Slowest relaxation of a stirred mixture of 4 species

N particles react by
2A ⇌ A + B, k = 1 forward, 2 back
A + C ⇌ B + D, k = 1 forward, 4 back
B + C ⇌ B + D, k = 1 forward, 2 back
2C ⇌ 2D, k = 2 forward, 8 back
at rates k·nn′/N, or k·n(n − 1)/N for like reactants. Bound the master equation's least nonzero decay rate Δ, over all compositions, as N → ∞.

All bounds are rounded outwards (lower ones down, upper ones up). The percentage width comes from the printed bounds.

Write dp/dt = −Hp/N. Detailed balance holds at A:B:C:D = 2:1:2:1, so H is similar to a sum of positive terms hᵢⱼ, one for each pair of particles. It conserves n(C) + n(D). Two particles: H = [[2,−2], [−2,2]] on AA,AB; H = [[1,0,−4], [0,1,−2], [−1,−1,6]] on AC,BC,BD; H = [[4,−16], [−4,16]] on CC,DD; and H = 0 on any other pair. So a pair term has norm 20.

Upper bounds. The fractions obey a′ = −a² + 2ab − ac + 4bd, b′ = a² − 2ab + ac − 4bd, c′ = −ac − bc + 6bd − 4c² + 16d², d′ = ac + bc − 6bd + 4c² − 16d². Near an equilibrium, linear observables are eigenfunctions up to an error of order 1/√N, so each nonzero eigenvalue x of the linearized dynamics is at least Δ. Among the species present, its matrix is minus the Jacobian. For absent species it is instead minus the rate matrix of one such particle in that background, which counts as lost when a reaction leaves two of them. A search for equilibria with low x gave these examples. By composition A:B:C:D,
0:1:0:0 has [[2,0,0,0], [0,0,0,0], [0,0,1,−2], [0,0,−1,6]], x(x − 2)(x² − 7x + 4) = 0, so Δ ≤ (7 − √33)/2 ≤ 0.6278.
2:1:0:0 has [[2,−4,0,0], [−2,4,0,0], [0,0,3,−6], [0,0,−3,6]]/3, x²(x − 2)(x − 3) = 0, so Δ ≤ 2.
0:0:2:1 has [[2,−4,0,0], [−2,4,0,0], [0,0,16,−32], [0,0,−16,32]]/3, x²(x − 2)(x − 16) = 0, so Δ ≤ 2.
6:3:2:1 has [[8,−16,6,−12], [−8,16,−6,12], [2,−4,25,−50], [−2,4,−25,50]]/12, x²(4x² − 33x + 47) = 0, so Δ ≤ (33 − √337)/8 ≤ 1.831.
2:1:2:1 has [[4,−8,2,−4], [−4,8,−2,4], [2,−4,19,−38], [−2,4,−19,38]]/6, x²(2x² − 23x + 36) = 0, so Δ ≤ (23 − √241)/4 ≤ 1.869.
2:1:4:2 has [[6,−12,2,−4], [−6,12,−2,4], [4,−8,35,−70], [−4,8,−35,70]]/9, x²(9x² − 123x + 202) = 0, so Δ ≤ (41 − 3√97)/6 ≤ 1.909.

Lower bounds. H² sums products of pair terms that coincide (≥ 0), share one particle (T) or are disjoint (R ≥ 0). If T + tR ≥ κH for n particles and some fixed t, averaging over the n-subsets of N particles gives T + tR(n − 3)/(N − 3) ≥ κH(N − 2)/(n − 2). For large N the left side is at most H², so Δ ≥ κ/(n − 2). For n = 3, κ is the least generalized eigenvalue away from the zero mode. On the classes of connected states on which H acts:
AAA,AAB,ABB: H = [[6,−4,0], [−6,6,−4], [0,−2,4]], T = [[36,−32,16], [−48,44,−24], [12,−12,8]], κ² − 8κ + 4 = 0, κ = 4 − 2√3
AAC,AAD,ABC,ABD,BBC,BBD: H = [[4,0,−2,−4,0,0], [0,2,0,−2,0,0], [−2,0,4,−2,0,−8], [−2,−2,−1,8,0,0], [0,0,0,0,2,−4], [0,0,−1,0,−2,12]], T = [[10,8,−8,−16,0,16], [4,0,2,−12,0,0], [−8,4,14,−2,8,−72], [−8,−12,−1,28,0,8], [0,0,2,0,6,−28], [2,0,−9,2,−14,76]], 4κ⁵ − 39κ⁴ + 35κ³ + 431κ² − 807κ + 16 = 0, κ = −3.286
ACC,ACD,ADD,BCC,BCD,BDD: H = [[6,0,−16,0,−4,0], [0,1,0,0,0,−8], [−4,0,16,0,0,0], [0,0,0,6,−2,−16], [−2,0,0,−2,7,−4], [0,−1,0,−4,−1,28]], T = [[18,0,−32,0,−24,16], [0,4,0,32,4,−176], [−8,0,0,0,16,0], [0,16,0,18,4,−216], [−12,2,32,4,20,−80], [2,−22,0,−54,−20,456]], 7κ⁵ − 94κ⁴ − 601κ³ + 3008κ² + 4232κ − 12864 = 0, κ = −6.549
CCC,CDD: H = [[12,−16], [−12,16]], T = [[96,−128], [−96,128]], κ = 8
CCD,DDD: H = [[4,−48], [−4,48]], T = [[128,−1536], [−128,1536]], κ = 32
That proves nothing.
For n = 4, t = 1, κ is the least generalized eigenvalue away from the zero mode. On the classes of connected states on which H acts:
AAAA,AAAB,AABB,ABBB: H = [[12,−6,0,0], [−12,12,−8,0], [0,−6,10,−6], [0,0,−2,6]], T + R = [[168,−120,48,0], [−240,216,−144,48], [72,−108,120,−72], [0,12,−24,24]], (κ − 8)(κ² − 20κ + 24) = 0, κ = 10 − 2√19
the 8 states connected to AAAC: 101κ⁷ − 4873κ⁶ + 89214κ⁵ − 752920κ⁴ + 2681648κ³ − 1348272κ² − 8029920κ + 4633728 = 0, κ = −1.502
the 9 states connected to AACC: κ = −3.933
the 8 states connected to ACCC: κ = −3.139
CCCC,CCDD,DDDD: H = [[24,−16,0], [−24,20,−96], [0,−4,96]], T + R = [[480,−384,1536], [−576,768,−9216], [96,−384,7680]], κ² − 100κ + 1536 = 0, κ = 50 − 2√241
CCCD,CDDD: H = [[12,−48], [−12,48]], T + R = [[480,−1920], [−480,1920]], κ = 40
That proves nothing.

Lower bounds on Δ as n grows. Knabe's version uses only the n-particle gap ε and the pair term's norm, and the other columns are κ/(n − 2):
n | largest matrix | gap ε of H ≥ | Knabe (ε − 20)/(n − 2) | t = 0 | t = 1 | t = 100 | seconds
3 | 6 | 0.7233 | none | fails (≈ −6.5) | fails (≈ −6.5) | fails (≈ −6.5) | 0.02
4 | 9 | 1.206 | none | fails (≈ −2.9) | fails (≈ −2.0) | fails (≈ −0.63) | 0.02
5 | 12 | 1.639 | none | fails (≈ −1.4) | fails (≈ −0.62) | 0.368 | 0.03
7 | 20 | 2.482 | none | fails (≈ −0.35) | 0.130 | 0.396 | 0.07
10 | 36 | 3.74 | none | 0.0395 | 0.264 | 0.405 | 0.1
15 | 72 | 5.834 | none | 0.283 | 0.331 | 0.411 | 0.4
25 | 182 | 10.01 | none | 0.356 | 0.372 | 0.414 | 2

So 0.414 ≤ Δ ≤ 0.6278, a width of 34% of the upper bound. A worst state (uncertified) at n = 25, t = 100 has mean composition 4:<1:64:32%, against 0:100:0:0% for the best equilibrium above.